Magnetization steps of spins 1 on a hexagonal trapezohedron

All 14 sites have spin s = 1. H = Σ J Sᵢ·Sⱼ over 24 bonds:
J = 1 on the path 1–2–…–12, 1–12, 1–13, 2–14, 3–13, 4–14, 5–13, 6–14, 7–13, 8–14, 9–13, 10–14, 11–13, 12–14
Bound the lowest energy E(S) of each total spin. With M the total Sᶻ, which M are provably the ground state's in H − hM?

Bounds on E(S) are rounded outwards (lower ones down, upper ones up). Gaps, steps and percentages come from the printed numbers.

The polarized state has E(14) = 24×1 = 24. A magnon Σ uᵢS⁻ᵢ lowers this by ε if εuᵢ = Σⱼ J sⱼ(uᵢ − uⱼ). Here Σⱼ J sⱼ is 3 on {1…12} and 6 on {13,14}, which leads to ε(ε − 2)²(ε − 3)³(ε − 4)²(ε − 7)(ε − 8)(ε² − 6ε + 6)² = 0. The largest ε is 8. With each spin split into 2s spins 1/2, magnons are bosons whose hard cores and SᶻSᶻ repulsion (J > 0) only raise the energy, so E(14 − k) ≥ 24 − 8k, and ε is the saturation field. A mode with this ε has u = 3 on {14}, 1 on {1,3,5,7,9,11}, −1 on {2,4,6,8,10,12} and −3 on {13}.

For S = 10, split H − 6M into solvable pieces and their symmetry images, whose minima add up to a lower bound. S(A) sums the spins on the sites A, and a ⊗ b → c gives the sizes of two spins and of their sum. M′ is a piece's own M:
  S₁·S₂ − 2M′ is least at 1 ⊗ 1 → 1: −1 − 2×1 = −3 [12 images]
  S₁₃·S(1,7) − 2M′ is least at 1 ⊗ 2 → 1: −3 − 2×1 = −5; likewise S₁₃·S(3,9), S₁₃·S(5,11), S₁₄·S(2,8), S₁₄·S(4,10) and S₁₄·S(6,12)
The pieces' fields total 3×2 = 6 on every site. The sum is −12×3 − 6×5 = −66, so at M = S, E(S) ≥ −66 + 6S.

A moment bound minimizes ⟨H⟩ requiring only ⟨O†O⟩ ≥ 0 for spin polynomials O of a given degree (at degree 3, scalars and vectors on connected sites), and that S² acts as S(S+1) in the moments used. From degree 2 it also uses two facts about a sector's lowest state: ⟨[H, Sᵢ·Sⱼ×Sₖ]⟩ = 0, and ⟨[O, [H, O]]⟩ ≥ 0 for O = Σ c Sᵢ·Sⱼ. At S = 10 the sizes are 9 (<0.1 s), 231 (0.3 s) and 1288 (4 s) moments. Certified bounds on E(S), with the pieces retuned for each S:
S | multiplets | magnons ≥ | pieces ≥ | degree 1 ≥ | degree 2 ≥ | degree 3 ≥ | trial ≤
13 | 13 | 16.000 | 16.000 | −8.280 | 15.774 | 15.999 | 16.000
12 | 91 | 8.000 | 8.000 | −14.342 | 8.249 | 8.526 | 8.541
11 | 441 | 0.000 | 0.333 | −19.775 | 1.473 | 1.810 | 1.859
10 | 1638 | −8.000 | −6.000 | −24.646 | −4.348 | −4.102 | −4.063
9 | 4914 | −16.000 | −12.000 | −29.002 | −9.135 | −8.842 | −8.754
8 | 12,285 | −24.000 | −18.000 | −32.873 | −13.299 | −12.982 | −12.871
7 | 26,091 | −32.000 | −21.429 | −36.280 | −16.935 | −16.616 | −16.498
6 | 47,619 | −40.000 | −24.858 | −39.237 | −20.082 | −19.780 | −19.665
5 | 75,075 | −48.000 | −27.600 | −41.757 | −22.763 | −22.492 | −22.383
4 | 102,102 | −56.000 | −30.000 | −43.847 | −24.987 | −24.757 | −24.659
3 | 118,482 | −64.000 | −31.000 | −45.512 | −26.761 | −26.575 | −26.492
2 | 113,841 | −72.000 | −31.000 | −46.758 | −28.085 | −27.942 | −27.876
1 | 83,097 | −80.000 | −31.000 | −47.587 | −28.957 | −28.850 | −28.805
0 | 30,537 | −88.000 | −31.000 | −48.001 | −29.382 | −29.287 | −29.271

Relative to the spectrum's width, about 24 + 29.271 = 53.271, the worst gaps to the trial energies are 110% for magnons (at S = 0), 10% for pieces (at S = 4), 46% for degree 1 (at S = 13), 0.82% for degree 2 (at S = 7) and 0.22% for degree 3 (at S = 7).

M = S is lowest wherever its trial energy − hS is below the lower bound − hS′ of every other spin S′. That proves these steps below saturation:
  M = 0 between h = 0 and −28.85 + 29.271 = 0.421
  M = 1 between h = −28.805 + 29.287 = 0.482 and −27.942 + 28.805 = 0.863
  M = 2 between h = −27.876 + 28.85 = 0.974 and −26.575 + 27.876 = 1.301
  M = 3 between h = −26.492 + 27.942 = 1.45 and −24.757 + 26.492 = 1.735
  M = 4 between h = −24.659 + 26.575 = 1.916 and −22.492 + 24.659 = 2.167
  M = 5 between h = −22.383 + 24.757 = 2.374 and −19.78 + 22.383 = 2.603
  M = 6 between h = −19.665 + 22.492 = 2.827 and −16.616 + 19.665 = 3.049
  M = 7 between h = −16.498 + 19.78 = 3.282 and −12.982 + 16.498 = 3.516
  M = 8 between h = −12.871 + 16.616 = 3.745 and −8.842 + 12.871 = 4.029
  M = 9 between h = −8.754 + 12.982 = 4.228 and −4.102 + 8.754 = 4.652
  M = 10 between h = −4.063 + 8.842 = 4.779 and 1.81 + 4.063 = 5.873
  M = 11 between h = 1.859 + 4.102 = 5.961 and 8.526 − 1.859 = 6.667
  M = 12 between h = 8.541 − 1.81 = 6.731 and 16 − 8.541 = 7.459
  M = 13 between h = 16 − 8.526 = 7.474 and 24 − 16 = 8
The widest of these, at 5/7 of the full M, spans 14% of the saturation field. The graph is bipartite, so Lieb–Mattis gives S = 0 at h = 0 without any numerics.